Temple's bound with a proved gap for a 12-site piece of the triangular lattice in the Hubbard model

The sites, with one orbital each, lie on a triangular grid:

               1   2
 3   4   5   6       7
   8       9  10
    11  12

The 15 nearest-neighbour bonds are 1–2, 3–4–5–6, 9–10, 11–12, 1–6, 2–7, 3–8, 4–8, 5–9, 6–9, 6–10, 8–11 and 9–12. The Hamiltonian is H = −t Σ hᵢⱼ + U Σ nᵢ↑nᵢ↓, where hᵢⱼ = Σσ (c†ᵢσ cⱼσ + h.c.) hops along a bond. Here t = 1 and U = 2, so energies are in units of t.

With six electrons and total spin 0, this finite lattice model has 15,730 multiplets, with energies E₀ ≤ E₁ ≤ …. We bound E₀ from both sides, using only products of the Hamiltonian with vectors.

Bounds are rounded outwards: lower ones (including Temple's ρ) down, and upper ones (the mean energies) up. Differences and percentages come from the printed numbers.

Temple's inequality says that a state with mean energy m and variance σ² gives E₀ ≥ m − σ²/(ρ − m), provided that m < ρ ≤ E₁. It follows from ⟨(H − E₀)(H − ρ)⟩ ≥ 0. A Ritz value for E₁ is an upper bound, so it can't serve as ρ. But the repulsion is positive, so no level Eⱼ falls as U grows, and at U = 0 all are known. The one-electron levels are −2.9456, −2.1824, −1.4494, −1.1725, −0.2998, −0.0984, 0.4267, 1, 1.2449, 1.4377, 1.8951 and 2.1437. Listing their occupations from the lowest up, the free singlets begin:

level | occupations | energy
E₀ | 222 | −13.1548
E₁ | 2211 | −12.8779
E₂ | 2202 | −12.6010
E₃ | 2121 | −12.1449
E₄ | 22101 | −12.0052
E₅ | 2112 | −11.8680
E₆ | 221001 | −11.8038
E₇ | 22011 | −11.7283
E₈ | 220101 | −11.5269
E₉ | 1221 | −11.3817

The free E₁ gives ρ = −12.878, but at U = 2 the best trial state has m = −11.8848436, which is above it. So start from E₉ ≥ −11.382 and raise U in steps, with the start and the steps planned from the numerical low spectrum up to the final U. Eⱼ ≥ x means that at most j levels lie below x, so finding i of them in a window under x leaves at most j − i below the window, there and at all larger U. Residuals verify each value to 10⁻⁴ (0.6 s in all, without the planning).

U | known | eigenvalues found below that | conclusion
0.15 | E₉ ≥ −11.382 | −11.4071 | E₈ ≥ −11.408
0.4 | E₈ ≥ −11.408 | −11.4134, −11.4895, −11.5809, −11.6725 | E₄ ≥ −11.673
0.6 | E₄ ≥ −11.673 | −11.7090 | E₃ ≥ −11.710
1 | E₃ ≥ −11.710 | −11.7263 | E₂ ≥ −11.727
1.85 | E₂ ≥ −11.727 | −11.7336 | E₁ ≥ −11.734

So ρ = −11.734 is valid at U = 2, whereas such a chain from E₇ or E₈ is estimated to end near −12.03 or −11.89. The trial states are Lanczos vectors grown from the free ground singlet, which has Σ⟨nᵢ↑nᵢ↓⟩ = 2×0.087 + 0.175 + 0.065 + 0.032 + 0.096 + 0.038 + 0.117 + 0.114 + 0.028 + 0.010 + 0.011 = 0.860, and so m ≈ −13.1548 + 2×0.860. The tridiagonal matrix begins with −11.43, −4.57, −2.58, −0.98, 0.35 on its diagonal and 1.52, 2.78, 5.37, 5.51 beside it. Lehmann's bound is Temple's for the vector of the same Krylov space that makes it highest. Widths are shares of the 0.451 that m gains in all.

Lanczos steps | m ≥ E₀ | σ² | ρ − m | Temple | width | Lehmann | width
0 | −11.434 | 2.31 | −0.300 | no bound | – | no bound | –
1 | −11.7563 | 0.330 | 0.0223 | −26.6 | 3291% | −25.9 | 3136%
2 | −11.796 | 0.139 | 0.062 | −14.04 | 498% | −13.42 | 360%
3 | −11.815 | 0.0773 | 0.081 | −12.77 | 212% | −12.37 | 123%
4 | −11.8247 | 0.0600 | 0.0907 | −12.49 | 148% | −12.12 | 65%
6 | −11.839 | 0.0511 | 0.105 | −12.33 | 109% | −11.96 | 27%
8 | −11.859 | 0.0607 | 0.125 | −12.35 | 109% | −11.925 | 15%
10 | −11.872 | 0.0301 | 0.138 | −12.10 | 51% | −11.908 | 8.0%
12 | −11.880 | 0.0176 | 0.146 | −12.01 | 29% | −11.899 | 4.2%
15 | −11.8842 | 0.00260 | 0.1502 | −11.902 | 3.9% | −11.8898 | 1.2%
20 | −11.884828 | 0.0000713 | 0.150828 | −11.88531 | 0.11% | −11.88507 | 0.054%
25 | −11.8848436 | 0.0000018 | 0.1508436 | −11.884856 | 0.0027% | −11.884850 | 0.0014%

Taking E₀ ≈ −11.8848436, after 10 steps the upper bound is off by 0.013 and Temple's by 0.22. The inequality allows the admixed states to sit at ρ, 0.151 above E₀, while their typical excitation energy σ²/(m − E₀) is 0.0301/0.013 ≈ 2.3. The numerical E₁ ≈ −11.659 in place of ρ would narrow Temple's last bracket by a factor of 1.50. Temple's last bound is −11.884856, and Lehmann's best gives −11.884850 ≤ E₀ ≤ −11.8848436. This singlet is nondegenerate, with the next at least 0.1508436 higher.